A one-dimensional atom ABC with contact forces

The real line holds one particle A of mass 3 and charge −1, one particle B of mass 2 and charge −1 and a fixed centre C of charge 6. H = Σpᵢ²/2mᵢ + Σgᵢⱼδ(xᵢ − xⱼ) over three pairs (ħ = 1), with the charges' products g(AB) = 1, g(AC) = −6 and g(BC) = −6. Is ABC stable, and where is the bottom E of its spectrum?

Decimal bounds, including those on the margin of stability, are rounded outwards (lower ones down, upper ones up). Percentages come from the printed bounds.

A pair of reduced mass μ has the cusp exp(−κ|x|), with κ = −μg: κ(AB) = −1 × 6/5 = −6/5, κ(AC) = 6 × 3 = 18 and κ(BC) = 6 × 2 = 12. So AC is bound at −½ × 18 × 6 = −54 and BC is bound at −½ × 12 × 6 = −36.

Share each particle's kinetic energy equally among its attractive pairs (one for A, one for B), which then have reduced masses μ(AC) = 3 and μ(BC) = 2. Dropping the AB repulsion leaves E ≥ −Σμg²/2 = −90.

Barta: E is at least the least Hψ/ψ of any positive ψ. The product ψ of the three cusps cancels every δ, and decays in each gap at the rate a = Σκ of the pairs spanning it. With vᵢ = −∂ᵢ ln ψ/mᵢ, the three orderings up to reflection have
ordering | a | v | Hψ/ψ = −Σ½mv² | probability
ABC | 84/5, 30 | −28/5, −33/5, 0 | −1176/25 − 1089/25 = −453/5 | 3/16
ACB | 84/5, 54/5 | −28/5, 0, 27/5 | −1176/25 − 729/25 = −381/5 | 25/48
BAC | 54/5, 30 | −27/5, −32/5, 0 | −729/25 − 1536/25 = −453/5 | 7/24
The least value, in ABC and BAC, proves E ≥ −453/5 = −90.6000. The probabilities go as 1/Πa, and averaging gives E ≤ −831/10 = −83.1000.

The v need not be a gradient. Squaring ∂ᵢ + mᵢvᵢ proves E ≥ −max Σ½mv² whenever the separation speeds of two neighbours, before and after their exchange, add up to at least −2g: −2 for AB, 12 for AC and 12 for BC. The centre C keeps v = 0. The optimum rounds to this, with v reversed and negated in mirror images.
ordering | v | Σ½mv²
ABC | −5.35, −6.36, 0 | 83.38335
ACB | −5.85, 0, 5.64 | 83.14335
BAC | −5.16, −6.15, 0 | 83.35935
In ACB, for instance, AC has 5.85 + 6.15 = 12 with CAB and CB has 5.64 + 6.36 = 12 with ABC. Hence E ≥ −83.38335.

For an upper bound, let the rate in a gap depend freely on the two groups that it separates: a = 17.1 for A–BC, 11 for B–AC and 29.6 for C–AB.
ordering | probability | v | Σ½mv² | contacts Σga
ABC | 0.1906 | −5.7, −6.25, 0 | 87.80 | 17.1 − 177.6 = −160.5
ACB | 0.5130 | −5.7, 0, 5.5 | 78.99 | −102.6 − 66 = −168.6
BAC | 0.2964 | −5.5, −6.2, 0 | 87.91 | 11 − 177.6 = −166.6
The unrounded entries give E ≤ −83.1530, and sums of 3, 8 and 24 such functions give −83.1673, −83.1892 and −83.1939 (0.55 s).

Against E ≤ −83.1939, relative gaps are 8.2% for shared kinetic energy, 8.9% for Barta and 0.075% for the unrounded v, whose bound is −83.2563 (8 ms). Dropping the AB repulsion lowers that to −90.000. Uncertified, the optimum's multipliers (and the trial state) give probability 0.499 (0.508) to ACB, 0.305 (0.300) to BAC and 0.196 (0.192) to ABC, while ⟨δ⟩ is 6.29 (6.42) for AB, 17.53 (17.53) for AC and 11.27 (11.27) for BC.

Thresholds are −54 for B + AC, −36 for A + BC and 0 for C + AB. So ABC is stable, by at least 29.1939 and at most 29.2563, against B + AC.